Young-diagram inequalities for the SU(4) chain of linked tetrahedra

For each n ∈ ℤ, the sites aₙ, bₙ, cₙ and dₙ have four states (colours), P swaps two sites, and

H = Σₙ [2 [P(aₙ, bₙ) + P(aₙ, cₙ) + P(aₙ, dₙ) + P(bₙ, cₙ) + P(bₙ, dₙ) + P(cₙ, dₙ)] + P(dₙ, aₙ₊₁)].

Bound the ground-state energy per cell, e, in exact rationals.

Bounds and percentage ranges are rounded outwards (lower ends down, upper ends up). The gap and percentages come from the printed bounds.

Averaged over n, let x = ⟨P(aₙ, bₙ) + P(aₙ, cₙ) + P(bₙ, dₙ) + P(cₙ, dₙ)⟩/4, y = ⟨P(aₙ, dₙ)⟩, z = ⟨P(bₙ, cₙ)⟩ and u = ⟨P(dₙ, aₙ₊₁)⟩, so that e = 8x + 2y + 2z + u. A block here is two groups of sites, with one coupling inside each and one between them. The sum P(A) of all swaps in a group equals Σ(column − row) over the boxes of its Young diagram, which has at most four rows and is written by row lengths. The swaps across are P(A; B) = P(A ∪ B) − P(A) − P(B), and α⊗β → γ gives the diagrams of A, B and A ∪ B. A block's lowest level, averaged over its images under the lattice's symmetries, is a linear inequality on the means, and a linear program combines these.

Single bonds give x ≥ −1, y ≥ −1, z ≥ −1 and u ≥ −1, so e ≥ −8 − 2 − 2 − 1 = −13. Such blocks of three or four gain nothing in x, y, z and u alone.

Blocks of five sites:
- P(a₁, b₁, c₁, a₂; d₁) is least for [211]⊗[1] → [2111], at −5 + 2 = −3, so 2x + y + u ≥ −3 (the last optimum had −4).
Then e = 6x + (2x + y + u) + y + 2z ≥ −6 − 3 − 1 − 2 = −12. An optimal point is x = −1, y = −1, z = −1, u = 0. Such blocks of six gain nothing in x, y, z and u alone.

All two-group blocks of up to six among seven consecutive sites (ordered a₁, b₁, c₁, d₁, a₂, …), with 11 unknowns, stay at −12.

From above, take products of antisymmetrized blocks. A swap is −1 inside one, and between blocks its mean is the chance of equal colours. Periods of 1, 2 and 3 cells were searched.
- Single sites, repeated every cell: give colour 1 to a₁, colour 2 to b₁, colour 3 to c₁ and colour 4 to d₁. Then x = 0, y = 0, z = 0 and u = 0, so e ≤ 0.
- Pairs, repeated every cell: antisymmetrize a₁b₁ in colours {1, 2} and c₁d₁ in colours {3, 4}. Then x = (−2×1 + 2×0)/4 = −1/2, y = 0, z = 0 and u = 0, so e ≤ −4.
- Up to four sites, repeated every cell: antisymmetrize a₁b₁c₁d₁ in a singlet. Then x = −1, y = −1, z = −1 and u = 1/4, so e ≤ −47/4 = −11.75.

Numerically, weighted clusters of 8 sites certify e ≥ −11.8175 (0.3 s for the best cluster tried), and a matrix-product state of bond dimension 32 certifies e ≤ −11.8103 (3 s). The gap between the rational bounds −12 and −47/4 is 0.250, about 1.7% of the best upper bound's depth below the infinite-temperature energy of 3.25. By the numerical bounds, the rational lower bound's own error is 73 to 76% of that gap.

The matrix-product state has x = −0.9948, y = −0.9897, z = −1.0000 and u = 0.1278 (uncertified). Its excess over −12 is the sum of each inequality's slack times its multiplier:

inequality | slack | multiplier | product
x ≥ −1 | 0.0052 | 6 | 0.0312
2x + y + u ≥ −3 | 0.1485 | 1 | 0.1485
y ≥ −1 | 0.0103 | 1 | 0.0103
z ≥ −1 | 0.0000 | 2 | 0.0000

These products, from the rounded means, add up to 0.1900.

With coupling J on the u bonds, e = 8x + 2y + 2z + Ju. Other blocks then matter too:
- 2P(a₁, d₁; b₁) − P(a₁, d₁) is least for [11]⊗[1] → [111], at 2(−3 + 1) − (−1) = −3, tied with [2]⊗[1] → [21], so 4x − y ≥ −3.

J | optimal x, y, z, u | e ≥
0 to 8/3 | −1, −1, −1, 0 | −12
8/3 to 8 | −5/6, −1/3, −1, −1 | −28/3 − J